Lower bounds from smaller clusters, for charges (+1, −3, −2, +4) of masses (5, 5, 2, 1)

Four point charges move in continuous three-dimensional space, with H = Σ pᵢ²/2mᵢ + Σᵢ<ⱼ qᵢqⱼ/rᵢⱼ and ħ = 1. Particles 1 to 4 have charges +1, −3, −2, +4 and masses 5, 5, 2, 1. E is the bottom of the spectrum, at zero total momentum. Labels such as 12 name groups of particles. Bound E by splitting H.

Bounds are rounded outwards (lower ones down, upper ones up). Gaps, and percentages of them, come from the printed numbers.

If H is split into pieces, E is at least the sum of their ground energies. An attraction −g/r with kinetic energy νk²/2, where the momentum k is conjugate to the separation, has the ground energy −g²/(2ν). An isolated pair has ν = 1/mᵢ + 1/mⱼ:
attracting pairs | g | ν | energy alone
12 | 3 | 0.4 | −11.25
13 | 2 | 0.7 | −20/7
24 | 12 | 1.2 | −60
34 | 8 | 1.5 | −64/3

Drop the repulsions (14, 23) and divide each particle's kinetic energy equally among its attractions. Rounded down, the pairs get ν₁₂ = 0.2; ν₁₃ = 0.35; ν₂₄ = 0.6; ν₃₄ = 0.75, so E ≥ −½[9/0.2 + 4/0.35 + 144/0.6 + 64/0.75] ≥ −190.89. Better, particle 1 gives 0.67 to 12 and 0.33 to 13; 2 gives 0.47 to 12 and 0.53 to 24; 3 gives 0.17 to 13 and 0.83 to 34; 4 gives 0.81 to 24 and 0.19 to 34. Then ν₁₂ = 0.228; ν₁₃ = 0.151; ν₂₄ = 0.916; ν₃₄ = 0.605, and E ≥ −½[9/0.228 + 4/0.151 + 144/0.916 + 64/0.605] ≥ −164.48.

At zero total momentum p₁ can be eliminated, and any combination Σcₙpₙ with cⱼ − cᵢ = 1 (and c₁ = 0) is conjugate to the separation of i and j. A semidefinite program picks
k₁₂ = p₂ + 0.657p₃ + 0.848p₄, ν₁₂ = 0.301
k₁₃ = 0.411p₂ + p₃ + 0.497p₄, ν₁₃ = 0.254
k₂₄ = −0.191p₂ + 0.173p₃ + 0.809p₄, ν₂₄ = 1.077
k₃₄ = 0.127p₂ − 0.535p₃ + 0.465p₄, ν₃₄ = 0.986
To three decimals, Σνk² is 0.399p₂² + 0.698p₃² + 1.197p₄² + 0.399p₂·p₃ + 0.398p₂·p₄ + 0.399p₃·p₄, and twice the kinetic energy is 0.4p₂² + 0.7p₃² + 1.2p₄² + 0.4p₂·p₃ + 0.4p₂·p₄ + 0.4p₃·p₄. Unrounded, the latter minus the former is positive semidefinite. So E ≥ −½[9/0.301 + 4/0.254 + 144/1.077 + 64/0.986] ≥ −122.14.

A triple can also keep part of a repulsion. Each takes a positive part of the kinetic form, which fixes its three ν (rounded here, with their shares of the isolated values; the rest of each is spent in triples that lack that pair). Its energy is at least inf (hφ)/φ for its Hamiltonian h and any φ > 0 (Barta). Here log φ is a polynomial of 255 terms in compactified distances, and Bernstein expansions verify the infimum. With optimized shares:
124: potential −3/r₁₂ − 3.48/r₂₄ + 3/r₁₄, with ν₁₂ = 0.3191 (80%), ν₂₄ = 0.3353 (28%), ν₁₄ = 0.2588 (22%). Its pair 24 alone would have −18.06, and the triple is above −18.322.
134: potential −2/r₁₃ − 1.28/r₃₄ + 1/r₁₄, with ν₁₃ = 0.5447 (78%), ν₃₄ = 0.3626 (24%), ν₁₄ = 0.0548 (4.6%). Its pair 13 alone would have −3.672, and the triple is above −4.584.
234: potential −8.52/r₂₄ − 6.72/r₃₄ + 6/r₂₃, with ν₂₄ = 0.8639 (72%), ν₃₄ = 1.0435 (70%), ν₂₃ = 0.2155 (31%). Its pair 24 alone would have −42.01, and the triple is above −43.820.
No attraction goes to 123. So E ≥ −18.322 − 4.584 − 43.820 ≥ −66.73.

From above, 200 correlated Gaussians give E ≤ −64.89, in ball arithmetic. Relative to that energy:
pieces | E ≥ | gap | seconds
pairs, equal shares | −190.89 | 194% | –
pairs, tuned shares | −164.48 | 153% | –
pairs, mixed momenta | −122.14 | 88% | 0.05
triples | −66.73 | 2.8% | 110
Thus −66.73 ≤ E ≤ −64.89, from the row for triples. Triples close 97% of the gap that pairs leave.

The rest is uncertified. The triples' own trial energies add up to −66.45, so up to about 15% of their gap comes from bounding them, and the rest from the splitting. With the repulsions dropped, the best triples would give about −119. In the Gaussian state the repulsion is 8.72 (14) and 16.8 (23), or 45% of the pairs' gap of 57.25. Each triple's mean in that state exceeds its bound. The last column is the loss, relative to |E|, of the best splitting without that triple and its copies.
triple | mean | excess, over all copies | loss without it
124 | −17.553 | 0.769 | 15%
134 | −4.085 | 0.499 | 3.0%
234 | −43.260 | 0.560 | 45%

The relaxations' optimal ⟨1/r⟩, beside the Gaussian state's:
pairs | coupling | pairs' optimum | triples' optimum | Gaussians
12 | −3 | 9.97 | 3.5 | 2.39
13 | −2 | 7.87 | 3.5 | 2.80
14 | +4 | dropped | 2.5 | 2.18
23 | +6 | dropped | 3.1 | 2.80
24 | −12 | 11.1 | 9.6 | 9.83
34 | −8 | 8.11 | 3.6 | 3.07